A particle in a wavy disc with the harmonics 2, 4 and 6

A hard wall follows (ρ cos t, ρ sin t), with ρ = 1 + 0.1 cos 2t − 0.05 cos 4t − 0.05 cos 6t. Bound the lowest eigenvalue λ of the continuum −∇² inside.

Bounds, including those on the sums u and v, are rounded outwards (lower ones down, upper ones up). Percentages come from the printed bounds.

The area is 1.0075π, so Faber–Krahn gives λ ≥ 5.740. In polar coordinates, these two sums solve −∇²ψ = k²ψ exactly, for k = 2.4 and 2.49:

u = J₀(2.4r) + 0.29 J₂(2.4r) cos 2θ − 0.88 J₄(2.4r) cos 4θ − 13 J₆(2.4r) cos 6θ
v = J₀(2.49r) + 0.3 J₂(2.49r) cos 2θ − 0.74 J₄(2.49r) cos 4θ − 9.1 J₆(2.49r) cos 6θ

Along the part of the wall that symmetry doesn't repeat, with each term rounded to three decimals and left out if that gives zero:

t | r | u on the wall | v on the wall
0° | 1.000 | 0.003 + 0.125 − 0.057 − 0.044 = 0.027 | −0.043 + 0.133 − 0.054 − 0.038 = −0.002
7.5° | 1.018 | −0.020 + 0.123 − 0.052 − 0.034 = 0.017 | −0.065 + 0.131 − 0.050 − 0.029 = −0.013
15° | 1.062 | −0.072 + 0.114 − 0.035 = 0.007 | −0.117 + 0.121 − 0.033 = −0.029
22.5° | 1.106 | −0.122 + 0.095 + 0.054 = 0.027 | −0.166 + 0.101 + 0.046 = −0.019
30° | 1.125 | −0.142 + 0.068 + 0.042 + 0.084 = 0.052 | −0.186 + 0.072 + 0.040 + 0.072 = −0.002
37.5° | 1.105 | −0.120 + 0.035 + 0.068 + 0.054 = 0.037 | −0.164 + 0.037 + 0.065 + 0.046 = −0.016
45° | 1.050 | −0.058 + 0.067 = 0.009 | −0.104 + 0.063 = −0.041
52.5° | 0.982 | 0.025 − 0.032 + 0.046 − 0.028 = 0.011 | −0.021 − 0.034 + 0.044 − 0.024 = −0.035
60° | 0.925 | 0.099 − 0.058 + 0.022 − 0.028 = 0.035 | 0.054 − 0.062 + 0.021 − 0.024 = −0.011
67.5° | 0.894 | 0.141 − 0.079 − 0.016 = 0.046 | 0.096 − 0.085 − 0.014 = −0.003
75° | 0.888 | 0.148 − 0.096 − 0.019 = 0.033 | 0.104 − 0.103 − 0.018 = −0.017
82.5° | 0.895 | 0.139 − 0.108 − 0.033 + 0.017 = 0.015 | 0.094 − 0.116 − 0.032 + 0.014 = −0.040
90° | 0.900 | 0.133 − 0.112 − 0.039 + 0.024 = 0.006 | 0.088 − 0.121 − 0.038 + 0.021 = −0.050

A fine grid with a bound on the second derivative proves u ≥ 0.0051 and v ≤ −0.0014 on the whole wall. As v(0) = 1, a nodal domain of v lies inside, so λ ≤ 2.49² = 6.2001. If u were negative somewhere inside, that nodal domain would have the level 2.4², and so by Faber–Krahn an area of at least 1.004π. For r ≤ 0.1, |Jₘ(x)| ≤ (x/2)ᵐ/m! gives u ≥ J₀(0.24) − 0.003 > 0. The remaining area 0.9975π is too small. So u is positive, and by Barta λ ≥ 2.4² = 5.76. Linear programs for the coefficients, which must leave a margin for the gaps in the grid, give:

highest order | lower | upper | gap/upper | time
0 | 4.56 | 7.34 | 38% | 0.2 s
2 | 5.20 | 6.65 | 22% | 0.3 s
4 | 5.50 | 6.39 | 14% | 0.4 s
8 | 5.82 | 6.17 | 5.7% | 0.5 s
14 | 5.969 | 6.022 | 0.88% | 0.7 s
22 | 5.989 | 6.002 | 0.22% | 0.9 s
34 | 5.9930 | 5.9983 | 0.088% | 1.4 s

The best lower bound, 5.9930, beats Faber–Krahn by 4.4%.